Adding strictly correlated atoms to 7 sites of a triangular lattice

A finite lattice model has any number of atoms, at most one per site. Along two unit vectors at 60°, the sites are A (2,0), B (1,1), C (2,1), D (1,2), E (2,2), F (0,3), G (1,3):

   A
  B C
   D E
  F G

The soft-core pair energy 100/(1 + r⁶/64) is rounded to w = 98, 70, 50, 16 at squared distances r² = 1, 3, 4, 7. For 0 ≤ x ≤ 0.9 the mean occupations are ρ = A 0.9, B 0.8, C 0.1 + x, D 0.5, E 0.1 + x, F 0.7, G x. A plan is a mixture of configurations (lists of occupied sites) with these means, and V(x) is the least mean repulsion of any plan.

The pair energies are
   B  C  D  E  F  G
A 98 98 70 50 16 16
B    98 98 70 70 50
C       98 98 50 70
D          98 98 98
E             70 98
F                98

Lower bounds. For a potential u on the sites, let c be the least of repulsion minus summed u over the 128 configurations. Averaging over a plan gives V(x) ≥ c + Σ u_i ρ_i(x), a line of slope u_C + u_E + u_G. Each u below is optimal at the stated x, and a configuration that attains c is in brackets.
1. At x = 0, u = (218, 266, 246, 266, 190, 184, 164) has c = 430 − 914 = −484 (ABCF) and Σuρ = 714.4 + 600x, so V ≥ 230.4 + 600x.
2. At x = 0.9, u = (332, 414, 462, 490, 414, 332, 380) has c = 1208 − 2492 = −1284 (ABCDEG) and Σuρ = 1195 + 1256x, so V ≥ −89 + 1256x.
3. Lines 1 and 2 cross at x ≈ 0.49, where u = (268, 336, 344, 364, 316, 254, 262) has c = 718 − 1518 = −800 (ABCEF) and Σuρ = 935.8 + 922x, so V ≥ 135.8 + 922x.
4. Lines 1 and 3 cross at x ≈ 0.29, where u = (218, 300, 300, 300, 244, 218, 218) has c = 430 − 1036 = −606 (ABCF) and Σuρ = 793.2 + 762x, so V ≥ 187.2 + 762x.
5. Lines 2 and 3 cross at x ≈ 0.67, where u = (284, 386, 414, 414, 386, 304, 332) has c = 1050 − 2106 = −1056 (ABCEFG) and Σuρ = 1064.2 + 1132x, so V ≥ 8.2 + 1132x.
6. Lines 3 and 4 cross at x ≈ 0.32, where u = (256, 338, 338, 338, 282, 234, 234) has c = 664 − 1400 = −736 (ABCFG) and Σuρ = 895.6 + 854x, so V ≥ 159.6 + 854x.
7. Lines 3 and 5 cross at x ≈ 0.61, where u = (268, 370, 398, 398, 370, 288, 316) has c = 718 − 1694 = −976 (ABCEF) and Σuρ = 1014.6 + 1084x, so V ≥ 38.6 + 1084x.
8. Lines 2 and 5 cross at x ≈ 0.78, where u = (304, 406, 434, 434, 386, 304, 332) has c = 794 − 1910 = −1116 (ABCDG) and Σuρ = 1110.2 + 1152x, so V ≥ −5.8 + 1152x.

Upper bounds. At both ends, and wherever the highest line changes, a plan attains it:
x = 0: 0.4 ABF + 0.2 ABD + 0.2 ADF + 0.1 ABEF + 0.1 BCD costs 0.4·184 + 0.2·266 + 0.2·184 + 0.1·374 + 0.1·294 = 230.4.
Lines 1 and 4, x = 43.2/162 = 4/15: 11/30 ABEF + 0.2 ABDG + 0.2 ACDF + 0.1 BCD + 1/15 ABCF + 1/15 ABFG costs (11/30)·374 + 0.2·430 + 0.2·430 + 0.1·294 + (1/15)·430 + (1/15)·348 = 390.4.
Lines 4 and 6, x = 27.6/92 = 0.3: 0.4 ABEF + 0.2 ABDG + 0.2 ACDF + 0.1 ABCG + 0.1 BCDF costs 0.4·374 + 0.2·430 + 0.2·430 + 0.1·430 + 0.1·512 = 415.8.
Lines 6 and 3, x = 23.8/68 = 0.35: 0.35 ABEF + 0.2 ABDG + 0.2 ACDF + 0.15 ABCFG + 0.1 BCDE costs 0.35·374 + 0.2·430 + 0.2·430 + 0.15·664 + 0.1·560 = 458.5.
Lines 3 and 7, x = 97.2/162 = 0.6: 0.3 ABCFG + 0.2 ABDEG + 0.2 ACDEF + 0.1 ABCEF + 0.1 ABEFG + 0.1 BCDE costs 0.3·664 + 0.2·746 + 0.2·746 + 0.1·718 + 0.1·636 + 0.1·560 = 689.
Lines 7 and 5, x = 30.4/48 = 19/30: 4/15 ABCFG + 0.2 ABDEG + 0.2 ACDEF + 1/6 ABCEF + 0.1 BCDEG + 1/15 ABEFG costs (4/15)·664 + 0.2·746 + 0.2·746 + (1/6)·718 + 0.1·876 + (1/15)·636 = 10877/15.
Lines 5 and 8, x = 14/20 = 0.7: 0.2 ABCEFG + 0.2 ABCFG + 0.2 ABDEG + 0.2 ACDEF + 0.1 ABCEF + 0.1 BCDEG costs 0.2·1050 + 0.2·664 + 0.2·746 + 0.2·746 + 0.1·718 + 0.1·876 = 800.6.
Lines 8 and 2, x = 83.2/104 = 0.8: 0.5 ABCEFG + 0.2 ACDEF + 0.1 ABCDG + 0.1 ABDEG + 0.1 BCDEG costs 0.5·1050 + 0.2·746 + 0.1·794 + 0.1·746 + 0.1·876 = 915.8.
x = 0.9: 0.5 ABCEFG + 0.2 ABCDEG + 0.1 ACDEF + 0.1 ACDEFG + 0.1 BCDEG costs 0.5·1050 + 0.2·1208 + 0.1·746 + 0.1·1126 + 0.1·876 = 1041.4.
Mixing neighbouring plans attains it in between, so V is exact throughout. Its greatest sag below its end-to-end chord is 87.29, and relative to that the largest gap was 71% with 2 lines, 16% with 3 or 4, 2.2% with 5 and 1.9% with 6 or 7.

At a kink two potentials are optimal, so their difference stops a combination of counts n from fluctuating:
x | slope | in every optimal plan
4/15 | 600 → 762 | 27n(CEG) + 17n(BDF) = 61
0.3 | 762 → 854 | 19n(ABCDE) + 8n(FG) = 65
0.35 | 854 → 922 | 17n(E) + 14n(G) + 13n(D) + 10n(F) + 6n(A) + 3n(C) − n(B) = 32, and also n(DEFG) = 2
0.6 | 922 → 1084 | 27n(CEG) + 17n(BDF) = 88
19/30 | 1084 → 1132 | n(ABCDEFG) = 5
0.7 | 1132 → 1152 | n(ABCD) = 3
0.8 | 1152 → 1256 | 14n(D) + 12n(G) + 7n(ACEF) + 2n(B) = 42, and also n(DFG) = 2
For any bias b between 600 and 762, V(x) − bx is least at x = 4/15. Of the slope's overall rise of 656, the kinks where the total number is sharp carry 92 at x = 0.3 (four atoms) and 48 at x = 19/30 (five atoms).